The first electron miniband of a GaAs/AlGaAs superlattice with three layers in 16 nm

At zero in-plane momentum, an electron's envelope u(z) has H = −(d/dz) p (d/dz) + V, with p = (38.1/m) meV nm² for a relative mass m. These model layers repeat without end:

layer | material | d (nm) | V (meV) | m
1 | Al0.2Ga0.8As | 3 | 165 | 0.084
2 | GaAs | 8 | 0 | 0.067
3 | Al0.1Ga0.9As | 5 | 85 | 0.075

Enclose miniband 1 for all Bloch vectors, in meV.

All bounds are rounded outwards (lower ones down, upper ones up). Widths, gaps and percentages come from the printed bounds.

A free (Neumann) cut lets u jump, so it can only lower the levels. A hard (Dirichlet) one forces u = 0, and can only raise them. Neither leaves any dependence on the Bloch vector. Cutting all three interfaces leaves boxes with levels V + p(jπ/d)², from j = 0 if free and j = 1 if hard. Here p ≈ 453.6, 569, 508 and pπ²/d² ≈ 497, 87.7, 201. Rounded outwards, the free levels start 0, 85 and the hard ones 88, 286.

Each level is certified by a count. A layer's solution with end values u and w gives ⟨H − E⟩ = a(u² + w²) − 2buw, where q = √(|E − V|/p), a = pq cot qd and b = pq/sin qd (hyperbolic if E < V). Adding these forms gives an exact Schur complement, a cyclic matrix in which neighbouring interfaces couple by −b (the last by +b if u is antiperiodic). So the levels below E number Σ ⌊qd/π⌋, over layers with E > V, plus that matrix's negative pivots (Wittrick–Williams).

By Floquet theory the bottom of miniband 1 is the first periodic level. At E = 31.6, with p and q unrounded in the later columns:

layer | E − V | q | qd | a | b
1 | −133.4 | 0.5423 | 1.627 | 265.74 | 100.57
2 | 31.6 | 0.2357 | 1.886 | −43.69 | 140.99
3 | −53.4 | 0.3242 | 1.621 | 178.10 | 67.77

From the interface before layer 1, the diagonal is 443.84, 222.05, 134.41 and the corner entry −67.77. These rounded entries have pivots 444, 199, 1.4, of the same signs as the exact ones, so the count is 0 + 0 = 0 and the bottom is above 31.6.

The top of miniband 1 is the first antiperiodic level. At E = 34.7:

layer | E − V | q | qd | a | b
1 | −130.3 | 0.5360 | 1.608 | 263.43 | 101.46
2 | 34.7 | 0.2470 | 1.976 | −60.29 | 152.86
3 | −50.3 | 0.3147 | 1.573 | 174.21 | 69.27

From the interface before layer 1, the diagonal is 437.64, 203.14, 113.92 and the corner entry 69.27. These rounded entries have pivots 438, 180, −1.2, of the same signs as the exact ones, so the count is 0 + 1 = 1 and the top is below 34.7.

Bisecting on the same count gives the levels for each choice of cut:

cut at | bottom ≥ | top ≤ | excess over the last row's width | time
every interface | 0 | 88 | 2883% | –
middle of layer 1 only | 29.56 | 36.81 | 146% | 54 ms on average
middle of layer 2 only | 29.5 | 97.7 | 2212% | –
middle of layer 3 only | 29.09 | 37.44 | 183% | –
no cut | 31.68 | 34.63 | – | 18 ms

The free cut in layer 1 loses about 2.1 at the bottom. Adding γu² just after it and subtracting γu² just before it changes nothing in the uncut crystal, but makes the bound 31.09 at γ = 75, 31.68 at γ = 150 and −43.44 at γ = 300 meV nm. These γ are chosen from the uncut crystal's edge state, as about half, once and twice its p(du/dz)/u ≈ 149 there.

With no cut, the bottom is also at most 31.69 and the top at least 34.62, so the width lies in [2.93, 2.95]. Miniband 2 starts in [102.87, 102.88], so the gap above lies in [68.24, 68.26].